Vibrational levels v = 0 to 6 of ²⁶Mg¹⁴N⁻

The ³Π state of ²⁶Mg¹⁴N⁻, not rotating and with electron spin ignored, is modelled in cm⁻¹ on the whole line by

H = −6.003 d²/dx² + V, V = 11200y² − 100y³ − 100y⁴ + 200y⁵ + 600y⁶, y = 1 − e⁻ˣ < 1.

Here x = 1.8(r − 1.987) for a bond length r in Å, and the reduced mass 9.0992 u gives the kinetic coefficient K = 6.003. V was fitted to B3LYP/def2-TZVPPD energies from 1.73 to 2.52 Å (rms error 2 cm⁻¹ about its unrounded minimum) and made to keep a single well outside that range; the rounded numbers define H.

Enclose the eigenvalues E₀ < … < E₆. Could a single Morse curve have these 7 levels? All claims are about this model, not about experiment.

Bounds, including derived ones and any figure marked "at least", are rounded outwards (lower ones down, upper ones up). Unless stated otherwise, widths and differences come from the printed numbers.

A lower bound on E₆ from a trial function needs one on E₇ first. The Morse curve M = 11200y² − 5 lies under V, since V − M ≈ 5 − 100y³ − 100y⁴ + 200y⁵ + 600y⁶ is never negative for y ≤ 1 (Sturm's theorem). Its levels, 518.5889(v + ½) − 6.003(v + ½)² − 5, are lower bounds by the min–max principle: E₀ ≥ 252.7, E₁ ≥ 759.3, E₂ ≥ 1253.9, E₃ ≥ 1736.5, E₄ ≥ 2207.0, E₅ ≥ 2665.6, E₆ ≥ 3112.2 and E₇ ≥ 3546.7.

As trial functions take φ_v = exp(−(42.7 − v)x − 43.22e⁻ˣ) L_v^(85.4 − 2v)(86.44e⁻ˣ), with L a Laguerre polynomial. They are the eigenfunctions of a Morse curve close to 11213(y − 0.000463)², and their mean energies ε and variances σ² are rational. Kato's inequalities, ε − σ²/(β − ε) ≤ E_v ≤ ε + σ²/(ε − α) for E_(v−1) ≤ α < ε < β ≤ E_(v+1), pass each level's best bound so far to its neighbour. Going down, the first step is 3116.89739 − 5.4188/(3546.7 − 3116.89739) for E₆. Going up from E₀ ≤ 257.7540, the first step is 764.11296 + 1.341/506.35896 for E₁.

v | ε | σ² | lower | upper
0 | 257.75390 | 0.7237 | 257.7524 | 257.7540
1 | 764.11296 | 1.341 | 764.1102 | 764.1157
2 | 1258.36619 | 1.316 | 1258.3634 | 1258.3689
3 | 1740.64965 | 1.497 | 1740.6464 | 1740.6528
4 | 2211.08966 | 2.012 | 2211.0852 | 2211.0940
5 | 2669.80305 | 3.002 | 2669.7963 | 2669.8096
6 | 3116.89739 | 5.4188 | 3116.8847 | 3116.9096

Lehmann's method uses all functions at once: if (H − λ)(H − 3546.7) is negative on a j-dimensional space, at least j levels lie between λ and 3546.7, and as at most 7 lie below that, E_(7−j) > λ. Take exp(−(36.7 + k)x − 43.22e⁻ˣ) for k = 0, …, N − 1, which span φ₀ to φ₆ at N = 7. With Ritz values from above, the widths for some of the levels, in parts per million of the fundamental (506.4 cm⁻¹), are as follows. The first row is the table above, and the others are taken before rounding. Only the first row's time includes optimizing the exponents.

functions | E₀ | E₁ | E₃ | E₄ | E₅ | E₆ | time
one each | 3.2 | 11 | 13 | 17 | 26 | 49 | 900 ms
N = 7 | <0.001 | 0.0043 | 0.54 | 1.7 | 5.1 | 23 | 7 ms
N = 11 | <0.001 | <0.001 | 0.0015 | 0.029 | 0.35 | 4.0 | 10 ms
N = 15 | <0.001 | <0.001 | <0.001 | <0.001 | <0.001 | 0.012 | 20 ms

To these digits no ε falls below its level, though only that of φ₀ is an upper bound in general. The best of these enclosures for ²⁶Mg¹⁴N⁻, rounded outwards, are:

v | E_v | E_v − 2E_(v−1) + E_(v−2)
0 | [257.75266, 257.75267] | –
1 | [764.11291, 764.11292] | –
2 | [1258.36615, 1258.36616] | [−12.10703, −12.10699]
3 | [1740.64942, 1740.64943] | [−11.96999, −11.96995]
4 | [2211.08942, 2211.08943] | [−11.84329, −11.84325]
5 | [2669.80253, 2669.80254] | [−11.72691, −11.72687]
6 | [3116.89489, 3116.89491] | [−11.62077, −11.62072]

A Morse spectrum has equal second differences, so these levels are not one. Extrapolating it from the lowest three gives 15E₂ − 24E₁ + 10E₀ for v = 6. That lies in [3114.30877, 3114.30926], and is too low by at least 2.5 cm⁻¹.

Gaps and ratios use the printed bounds unless stated. Intermediate decimals and uncertified values are each rounded from full precision.